Which cubic operators a lower bound can do without

Example 1: the cyanate ion with its C–O bond stretched to 2.05 Å, in 6-31G

The cyanate ion (CNO⁻, SMILES N#C[O-]), with its C–O bond stretched from 1.21 to 2.05 Å. Its nuclei are fixed at these points, in Å:
N 0 0 −1.56
C 0 0 −0.392
O 0 0 1.658
We keep 16 electrons in 24 localized RHF/6-31G orbitals, and freeze 6 core electrons. Filled in Hartree–Fock: 1 = sp(N), 2 = σ(N–C), 3 = πx(N–C), 4 = πy(N–C), 5 = σ(C–O), 6 = s(O), 7 = px(O), 8 = py(O). Empty: 9 = σ*(N–C), 10 = πx*(N–C), 11 = πy*(N–C), 12 = σ*(C–O). Outer (empty, and beyond the valence shells): 13–16 = s, px, py, pz on N; 17–20 = s, px, py, pz on C; 21–24 = s, px, py, pz on O.

H is the Hamiltonian in these orbitals, defined by its integrals rounded to doubles, and E₀ is its lowest singlet energy, in this finite basis and not the continuum. Energies are in millihartree, measured from the Hartree–Fock energy, rounded to −166.97076 hartree. Hartree–Fock means the solution that our iterations reach, which need not be the lowest. Bounds are proved, rounding errors included, and other numbers are only computed. The bounds are rounded outwards, and the windows between them come from the printed numbers. A solve can stop short of its optimum, usually by under 0.1 millihartree, so two solves of the same program can differ slightly.

A lower bound L comes from a semidefinite program that writes H − L as a sum of squares, plus terms that vanish at this electron number and spin. The P, Q and G conditions supply the squares O†O in which O is a sum of terms a_p a_q (P), of terms a†_p a†_q (Q), or of terms a†_p a_q and a constant (G). The T2′ condition supplies (C + u)†(C + u) + (C + v)(C + v)†, whose three-body parts cancel. Here C is a sum of cubic terms a†_p a_q a_r, and u and v are sums of single annihilators. We use the doublet part of T2′, in which C has spin ½ and is a sum of terms E_pq a_r, where E_pq = a†_p↑ a_q↑ + a†_p↓ a_q↓. The dual program minimizes the energy over one- and two-electron density matrices that give the vanishing terms a zero mean and no allowed square a negative one. No real state need have these relaxed density matrices. A square's mean is a quadratic form in its coefficients, so each condition says that this form's matrix has no negative eigenvalue. To write it, we normal-order the terms with respect to Hartree–Fock, and count distinct products of spin-orbital operators as orthonormal.

An upper bound comes from a trial state, for which we try two or more choices of orbitals and starting point, suggested by a rough solve with T2′, and keep the most promising. Apart from the bound, we compute the state's second-order perturbation correction, from a random sample of its terms if there are too many to sum.

A selected-CI trial state of about 1 million determinants in localized orbitals gives E₀ ≤ −343.9, and second-order perturbation theory would lower its energy by 1.7. P, Q and G give E₀ ≥ −440.2, so the window between the bounds is 96.3 wide.

The whole T2′ matrix has rows for 24³ = 13824 index triples pqr. It gives E₀ ≥ −351.2, a window of 7.3. We now shrink it. Each round tries removing each of several sets of triples, solves again, and keeps the removal that loses least per triple. We stop after 11 rounds, or sooner if we have lost 40% of the whole matrix's gain or have fewer than four candidates.

The sets are built from these groups of orbitals. A group's change in occupation is the sum of |occupation − Hartree–Fock occupation| over its orbitals.
group | orbitals | change in occupation in the trial state
sp(N) | 1 | 0.032
σ(N–C) | 2, 9 | 0.044
π(N–C) | 3, 4, 10, 11 | 0.326
σ(C–O) | 5, 12 | 0.315
filled(O) | 6–8 | 0.098
outer(heavy atoms) | 13–24 | 0.107

Two measures of a set come from the present certificate, before any new solve. Its weight is its share of the squared coefficients of all the cubic terms. Its deletion cost is the mean that the squares would have at the relaxed density matrices, where they now vanish, if we just deleted those terms.

We consider the sets of triples with at least k indices in a union of up to k groups, for k = 1, 2 or 3. A round's candidates are those that hold between 5% and 60% of the remaining triples, counting as one any that would remove the same triples. We measure them all, or a random 50 if there are more. If there are more than eight, we try the five with the lowest ratio of deletion cost to (triples removed)^1.5, and three others at random.

Round 1, with 13824 triples. We try 8 of the 34 candidates.
set | triples | weight | deletion cost
(a) all three indices in outer(heavy atoms) | 1728 | 4.0% | 1.5
(b) at least two indices in outer(heavy atoms) | 6912 | 48% | 34.6
(c) all three indices in sp(N) ∪ outer(heavy atoms) | 2197 | 9.4% | 10.6
(d) at least two indices in sp(N) ∪ outer(heavy atoms) | 7774 | 54% | 53.3
(e) at least two indices in σ(N–C) ∪ filled(O) | 1550 | 22% | 85.2
(f) all three indices in σ(N–C) ∪ outer(heavy atoms) | 2744 | 8.2% | 10.1
(g) all three indices in σ(C–O) ∪ outer(heavy atoms) | 2744 | 23% | 42.2
(h) all three indices in σ(N–C) ∪ filled(O) ∪ outer(heavy atoms) | 4913 | 27% | 60.2
Losses (here and below, from the unrounded bounds), smallest first: (a) 0.45, (c) 4.0, (f) 6.6, (g) 10.8, (b) 18.5, (e) 22.2, (h) 22.3, (d) 31.9.
We remove (a), which leaves E₀ ≥ −351.7, a window of 7.8.

Round 2, with 12096 triples. We try 8 of the 34 candidates.
set | triples | weight | deletion cost
(a) at least one index in σ(C–O) | 3176 | 42% | 90.5
(b) at least two indices in outer(heavy atoms) | 5184 | 49% | 32.1
(c) at least two indices in sp(N) ∪ outer(heavy atoms) | 6046 | 54% | 51.0
(d) at least two indices in σ(N–C) ∪ filled(O) | 1550 | 23% | 84.5
(e) all three indices in σ(N–C) ∪ outer(heavy atoms) | 1016 | 4.0% | 7.8
(f) at least two indices in σ(N–C) ∪ outer(heavy atoms) | 6896 | 57% | 56.1
(g) at least two indices in σ(C–O) ∪ outer(heavy atoms) | 6896 | 58% | 108
(h) all three indices in σ(N–C) ∪ π(N–C) ∪ outer(heavy atoms) | 4104 | 22% | 89.3
Losses, smallest first: (e) 6.2, (b) 18.1, (d) 23.5, (c) 31.4, (h) 32.6, (f) 39.8, (g) 51.4, (a) 52.7.
We remove (b), which leaves E₀ ≥ −369.8, a window of 25.9.

Round 3, with 6912 triples. We try 8 of the 38 candidates.
set | triples | weight | deletion cost
(a) at least one index in σ(N–C) | 2312 | 35% | 39.7
(b) at least one index in π(N–C) | 4096 | 46% | 104
(c) at least one index in filled(O) | 3267 | 32% | 78.0
(d) at least two indices in sp(N) ∪ π(N–C) | 1550 | 30% | 84.6
(e) at least two indices in σ(N–C) ∪ π(N–C) | 2160 | 41% | 84.4
(f) at least two indices in σ(N–C) ∪ σ(C–O) | 1024 | 27% | 51.8
(g) at least two indices in σ(N–C) ∪ outer(heavy atoms) | 1712 | 29% | 21.8
(h) at least two indices in π(N–C) ∪ outer(heavy atoms) | 3328 | 35% | 84.2
Losses, smallest first: (g) 21.8, (c) 30.3, (f) 34.0, (a) 35.8, (d) 38.4, (h) 41.9, (e) 43.0, (b) 52.2.
We remove (c), which leaves E₀ ≥ −400.0, a window of 56.1.

Of the 89.0 that the whole matrix gains over P, Q and G, 88% of the triples keep 99% and 26% of the triples keep 45%.

Example 2: [O=CH···H···NO]⁻ with H1 1.15 Å from C and 1.76 Å from N (singlet), in 6-31G

The definitions and methods carry over from above, with every symbol now referring to this example.

The reacting complex [O=CH···H···NO]⁻, with H1 1.15 Å from C and 1.76 Å from N, in a straight line. Its nuclei are fixed at these points, in Å:
H1 −0.01 0.239 0
C −0.345 1.34 0
O3 0.425 2.249 0
H4 −1.439 1.482 0
N 0.503 −1.444 0
O6 −0.426 −2.206 0
We keep 24 electrons in 36 localized RHF/6-31G orbitals, and freeze 8 core electrons. Filled in Hartree–Fock: 1 = σ(H1–C), 2 = σ(C–O3), 3 = πz(C–O3), 4 = σ(C–H4), 5 = sp(O3), 6 = p(O3), 7 = s(N), 8 = p(N), 9 = σ(N–O6), 10 = πz(N–O6), 11 = sp(O6), 12 = p(O6). Empty: 13 = σ*(H1–C), 14 = σ*(C–O3), 15 = πz*(C–O3), 16 = σ*(C–H4), 17 = σ*(N–O6), 18 = πz*(N–O6). Outer (empty, and beyond the valence shells): 19 = s on H1; 20–23 = s, px, py, pz on C; 24–27 = s, px, py, pz on O3; 28 = s on H4; 29–32 = s, px, py, pz on N; 33–36 = s, px, py, pz on O6.

Energies are in millihartree, measured from the Hartree–Fock energy, rounded to −242.91185 hartree.

A selected-CI trial state of about 1.9 million determinants in natural orbitals gives E₀ ≤ −440.8, and second-order perturbation theory would lower its energy by 27.7. P, Q and G give E₀ ≥ −658.9, so the window between the bounds is 218.1 wide.

The whole T2′ matrix has rows for 36³ = 46656 index triples pqr. It gives E₀ ≥ −502.0, a window of 61.2. We now shrink it.

The sets are built from these groups of orbitals.
group | orbitals | change in occupation in the trial state
C–H bonds | 1, 4, 13, 16 | 0.103
σ(C–O3) | 2, 14 | 0.039
πz(C–O3) | 3, 15 | 0.163
filled(O3) | 5, 6 | 0.039
filled(N) | 7, 8 | 0.659
σ(N–O6) | 9, 17 | 0.053
πz(N–O6) | 10, 18 | 1.018
filled(O6) | 11, 12 | 0.381
outer(H) | 19, 28 | 0.005
outer(heavy atoms) | 20–27, 29–36 | 0.131

We consider the sets of triples with at least k indices in a union of up to k groups, for k = 1, 2 or 3.

Round 1, with 46656 triples. We try 8 of the 73 candidates.
set | triples | weight | deletion cost
(a) at least one index in outer(H) | 7352 | 9.3% | 9.9
(b) all three indices in outer(heavy atoms) | 4096 | 3.9% | 3.2
(c) at least two indices in outer(heavy atoms) | 19456 | 39% | 60.1
(d) at least two indices in C–H bonds ∪ filled(O3) | 3456 | 19% | 97.0
(e) at least two indices in C–H bonds ∪ outer(H) | 3456 | 16% | 55.0
(f) all three indices in filled(O3) ∪ outer(heavy atoms) | 5832 | 13% | 30.9
(g) all three indices in outer(H) ∪ outer(heavy atoms) | 5832 | 5.1% | 4.0
(h) at least two indices in outer(H) ∪ outer(heavy atoms) | 23328 | 44% | 65.1
Losses (here and below, from the unrounded bounds), smallest first: (b) 0.63, (g) 0.75, (f) 8.4, (a) 10.4, (e) 28.4, (c) 28.5, (h) 31.8, (d) 39.3.
We remove (g), which leaves E₀ ≥ −502.8, a window of 62.0.

Round 2, with 40824 triples. We try 8 of the 64 candidates.
set | triples | weight | deletion cost
(a) at least two indices in outer(heavy atoms) | 13824 | 39% | 56.8
(b) at least two indices in C–H bonds ∪ σ(C–O3) | 3456 | 18% | 79.3
(c) at least two indices in C–H bonds ∪ filled(N) | 3456 | 15% | 140
(d) at least two indices in C–H bonds ∪ outer(heavy atoms) | 21568 | 53% | 119
(e) at least two indices in σ(C–O3) ∪ outer(heavy atoms) | 17696 | 47% | 92.5
(f) at least two indices in filled(O3) ∪ outer(heavy atoms) | 17696 | 48% | 95.9
(g) at least two indices in σ(N–O6) ∪ outer(heavy atoms) | 17696 | 43% | 101
(h) all three indices in σ(C–O3) ∪ πz(N–O6) ∪ outer(heavy atoms) | 3904 | 10% | 41.4
Losses, smallest first: (h) 22.0, (a) 27.9, (b) 42.6, (c) 44.5, (f) 48.6, (e) 51.9, (g) 59.2, (d) 69.8.
We remove (a), which leaves E₀ ≥ −530.6, a window of 89.8.

Round 3, with 27000 triples. We try 8 of the 63 candidates.
set | triples | weight | deletion cost
(a) at least one index in C–H bonds | 10816 | 36% | 77.2
(b) at least one index in σ(C–O3) | 5816 | 25% | 43.2
(c) at least one index in outer(H) | 5616 | 15% | 8.0
(d) at least two indices in C–H bonds ∪ outer(heavy atoms) | 7744 | 28% | 56.2
(e) at least two indices in σ(C–O3) ∪ πz(N–O6) | 1600 | 14% | 66.1
(f) at least two indices in πz(N–O6) ∪ filled(O6) | 1600 | 11% | 92.3
(g) at least two indices in outer(H) ∪ outer(heavy atoms) | 3672 | 12% | 3.3
(h) all three indices in C–H bonds ∪ πz(C–O3) ∪ outer(heavy atoms) | 1944 | 16% | 58.8
Losses, smallest first: (g) 3.2, (c) 10.6, (h) 32.8, (e) 38.4, (f) 39.0, (b) 40.1, (d) 42.0, (a) 65.4.
We remove (g), which leaves E₀ ≥ −533.9, a window of 93.1.

Round 4, with 23328 triples. We try 8 of the 54 candidates.
set | triples | weight | deletion cost
(a) at least one index in C–H bonds | 10000 | 31% | 74.9
(b) at least one index in σ(C–O3) | 5408 | 28% | 42.8
(c) at least one index in filled(O3) | 5408 | 20% | 61.3
(d) at least one index in σ(N–O6) | 5408 | 20% | 53.0
(e) at least one index in outer(H) | 1944 | 3.4% | 7.0
(f) at least two indices in C–H bonds ∪ outer(heavy atoms) | 6976 | 25% | 54.6
(g) at least two indices in filled(N) ∪ πz(N–O6) | 1600 | 12% | 78.2
(h) at least two indices in σ(N–O6) ∪ outer(heavy atoms) | 3488 | 16% | 35.2
Losses, smallest first: (e) 7.4, (h) 31.3, (c) 34.6, (b) 39.3, (f) 41.3, (g) 42.9, (d) 45.6, (a) 64.0.
We remove (e), which leaves E₀ ≥ −541.3, a window of 100.5.

Round 5, with 21384 triples. We try 8 of the 52 candidates.
set | triples | weight | deletion cost
(a) at least one index in C–H bonds | 9232 | 30% | 64.5
(b) at least one index in σ(C–O3) | 5000 | 28% | 42.7
(c) at least one index in σ(N–O6) | 5000 | 21% | 53.3
(d) at least two indices in C–H bonds ∪ outer(heavy atoms) | 6880 | 25% | 45.7
(e) at least two indices in σ(C–O3) ∪ outer(heavy atoms) | 3464 | 20% | 27.8
(f) at least two indices in filled(N) ∪ πz(N–O6) | 1504 | 12% | 76.7
(g) at least two indices in σ(N–O6) ∪ outer(heavy atoms) | 3464 | 16% | 35.1
(h) all three indices in C–H bonds ∪ πz(C–O3) ∪ outer(heavy atoms) | 1944 | 17% | 52.2
Losses, smallest first: (e) 23.1, (g) 30.7, (h) 30.7, (b) 37.4, (d) 37.9, (f) 41.8, (c) 44.4, (a) 58.4.
We remove (d), which leaves E₀ ≥ −579.1, a window of 138.3.

Of the 156.9 that the whole matrix gains over P, Q and G, 88% of the triples keep 99% and 31% of the triples keep 51%.

Example 3: the anion CH₃N₂O⁻ (SMILES N=[C-]NO), in the valence orbitals of 6-31G

The definitions and methods carry over from above, with every symbol now referring to this example.

The anion CH₃N₂O⁻ (SMILES N=[C-]NO, with its heavy atoms numbered from the left). Its nuclei are fixed at these points, in Å:
N1 −0.071 −0.069 −1.826
C 0.069 −0.538 −0.635
N3 0.187 0.427 0.382
O −0.088 −0.074 1.744
H5 −0.165 0.983 −1.909
H6 −0.262 1.353 0.322
H7 −0.092 −1.026 1.561
We keep 24 electrons in 19 localized RHF/6-31G valence orbitals, freeze 8 core electrons and leave out everything beyond the span of the intrinsic atomic orbitals (built on a minimal ANO-RCC basis). Filled in Hartree–Fock: 1 = sp(N1), 2 = σ(N1–C), 3 = π(N1–C), 4 = σ(N1–H5), 5 = sp(C), 6 = σ(C–N3), 7 = sp(N3), 8 = σ(N3–O), 9 = σ(N3–H6), 10 = sp(O), 11 = p(O), 12 = σ(O–H7). Empty: 13 = σ*(N1–C), 14 = π*(N1–C), 15 = σ*(N1–H5), 16 = σ*(C–N3), 17 = σ*(N3–O), 18 = σ*(N3–H6), 19 = σ*(O–H7).

Energies are in millihartree, measured from the Hartree–Fock energy, rounded to −223.10291 hartree.

A selected-CI trial state of about 500,000 determinants in localized orbitals gives E₀ ≤ −220.0, and second-order perturbation theory would lower its energy by 0.56. P, Q and G give E₀ ≥ −286.4, so the window between the bounds is 66.4 wide.

The whole T2′ matrix has rows for 19³ = 6859 index triples pqr. It gives E₀ ≥ −223.2, a window of 3.2. We now shrink it.

We sort the orbitals into classes: c = 3, 8, 14, 17 (most correlated, with an occupation in the trial state more than 0.04 from Hartree–Fock's); f = 1, 2, 4–7, 9–12 (other filled); e = 13, 15, 16, 18, 19 (other empty). A pattern such as e†ce stands for the terms a†_p a_q a_r with p in e, one of q and r in c and the other in e.

We consider the patterns with a class for every index.

Round 1, with 6859 triples. We try 8 of the 9 candidates.
set | triples | weight | deletion cost
c†ff | 400 | 0.5% | 6.1
c†fe | 400 | 1.2% | 0.41
f†cf | 800 | 26% | 9.1
f†ce | 400 | 0.9% | 14.1
f†ff | 1000 | 14% | 5.4
f†fe | 1000 | 18% | 8.6
e†ff | 500 | 0.9% | 33.1
e†fe | 500 | 7.2% | 5.1
Losses (here and below, from the unrounded bounds), smallest first: c†fe 0.29, e†fe 1.1, f†ff 1.2, c†ff 1.7, f†fe 1.9, f†cf 2.4, f†ce 3.0, e†ff 3.6.
We remove c†fe, which leaves E₀ ≥ −223.5, a window of 3.5.

Round 2, with 6459 triples.
set | triples | weight | deletion cost
c†ff | 400 | 0.4% | 5.3
f†cf | 800 | 27% | 9.4
f†ce | 400 | 0.9% | 14.0
f†ff | 1000 | 13% | 5.0
f†fe | 1000 | 18% | 8.2
e†cf | 400 | 0.4% | 4.5
e†ff | 500 | 0.9% | 32.1
e†fe | 500 | 7.4% | 4.9
Losses, smallest first: e†fe 1.1, f†ff 1.2, e†cf 1.3, c†ff 1.8, f†fe 2.1, f†cf 2.7, f†ce 3.5, e†ff 3.8.
We remove f†ff, which leaves E₀ ≥ −224.7, a window of 4.7.

Round 3, with 5459 triples.
set | triples | weight | deletion cost
c†cf | 320 | 2.8% | 8.3
c†ff | 400 | 0.3% | 3.9
f†cf | 800 | 32% | 12.5
f†ce | 400 | 1.0% | 16.7
f†fe | 1000 | 31% | 17.8
e†cf | 400 | 0.3% | 3.4
e†ff | 500 | 0.5% | 18.5
e†fe | 500 | 1.8% | 0.87
Losses, smallest first: e†fe 0.78, e†cf 1.2, c†ff 1.9, c†cf 3.6, e†ff 3.7, f†cf 4.2, f†ce 4.9, f†fe 5.8.
We remove e†fe, which leaves E₀ ≥ −225.5, a window of 5.5.

Round 4, with 4959 triples.
set | triples | weight | deletion cost
c†cf | 320 | 2.8% | 7.9
c†ff | 400 | 0.2% | 3.8
f†cf | 800 | 31% | 13.2
f†ce | 400 | 1.0% | 17.4
f†fe | 1000 | 32% | 20.8
f†ee | 250 | 1.1% | 47.0
e†cf | 400 | 0.3% | 3.3
e†ff | 500 | 0.4% | 15.0
Losses, smallest first: e†cf 1.2, c†ff 1.9, c†cf 3.8, f†cf 4.4, e†ff 4.4, f†ce 6.0, f†fe 8.5, f†ee 9.1.
We remove e†cf, which leaves E₀ ≥ −226.7, a window of 6.7.

Round 5, with 4559 triples.
set | triples | weight | deletion cost
c†cf | 320 | 3.5% | 8.0
c†ff | 400 | 0.2% | 3.5
f†cf | 800 | 28% | 12.3
f†ce | 400 | 1.1% | 18.1
f†fe | 1000 | 34% | 22.8
f†ee | 250 | 1.1% | 48.1
e†ff | 500 | 0.3% | 12.6
Losses, smallest first: c†ff 1.9, c†cf 4.3, f†cf 4.3, e†ff 4.3, f†ce 8.7, f†fe 9.2, f†ee 11.0.
We remove c†ff, which leaves E₀ ≥ −228.6, a window of 8.6.

Round 6, with 4159 triples.
set | triples | weight | deletion cost
c†cf | 320 | 3.7% | 7.0
f†cf | 800 | 25% | 11.7
f†ce | 400 | 1.2% | 18.8
f†fe | 1000 | 37% | 24.0
f†ee | 250 | 1.2% | 48.6
e†ff | 500 | 0.2% | 9.4
Losses, smallest first: e†ff 3.8, c†cf 4.5, f†cf 4.8, f†fe 10.0, f†ce 10.6, f†ee 12.6.
We remove f†cf, which leaves E₀ ≥ −233.4, a window of 13.4.

Round 7, with 3359 triples.
set | triples | weight | deletion cost
c†cf | 320 | 8.5% | 8.9
f†ce | 400 | 1.7% | 16.2
f†fe | 1000 | 53% | 23.3
f†ee | 250 | 1.8% | 48.9
e†ce | 200 | 2.3% | 0.81
e†ff | 500 | 0.4% | 10.7
Losses, smallest first: e†ce 1.2, e†ff 4.1, c†cf 6.5, f†fe 10.6, f†ce 11.9, f†ee 14.4.
We remove e†ce, which leaves E₀ ≥ −234.6, a window of 14.6.

Round 8, with 3159 triples.
set | triples | weight | deletion cost
c†cf | 320 | 9.5% | 9.2
c†ce | 160 | 9.0% | 16.1
f†cc | 160 | 3.7% | 7.3
f†ce | 400 | 1.4% | 15.3
f†fe | 1000 | 53% | 22.4
f†ee | 250 | 1.8% | 48.5
e†ff | 500 | 0.4% | 11.1
Losses, smallest first: e†ff 4.3, c†cf 6.9, f†cc 7.7, f†fe 10.4, c†ce 11.5, f†ce 12.1, f†ee 14.7.
We remove e†ff, which leaves E₀ ≥ −238.9, a window of 18.9.

Round 9, with 2659 triples.
set | triples | weight | deletion cost
c†cf | 320 | 9.5% | 8.0
c†ce | 160 | 8.1% | 15.5
f†cc | 160 | 3.5% | 6.8
f†ce | 400 | 1.3% | 14.8
f†fe | 1000 | 56% | 25.1
f†ee | 250 | 2.0% | 50.4
Losses, smallest first: c†cf 7.4, f†cc 8.7, c†ce 12.4, f†fe 12.8, f†ce 13.9, f†ee 19.9.
We remove f†fe, which leaves E₀ ≥ −251.7, a window of 31.7.

Of the 63.2 that the whole matrix gains over P, Q and G, 80% of the triples keep 98%, 61% of the triples keep 91% and 24% of the triples keep 55%.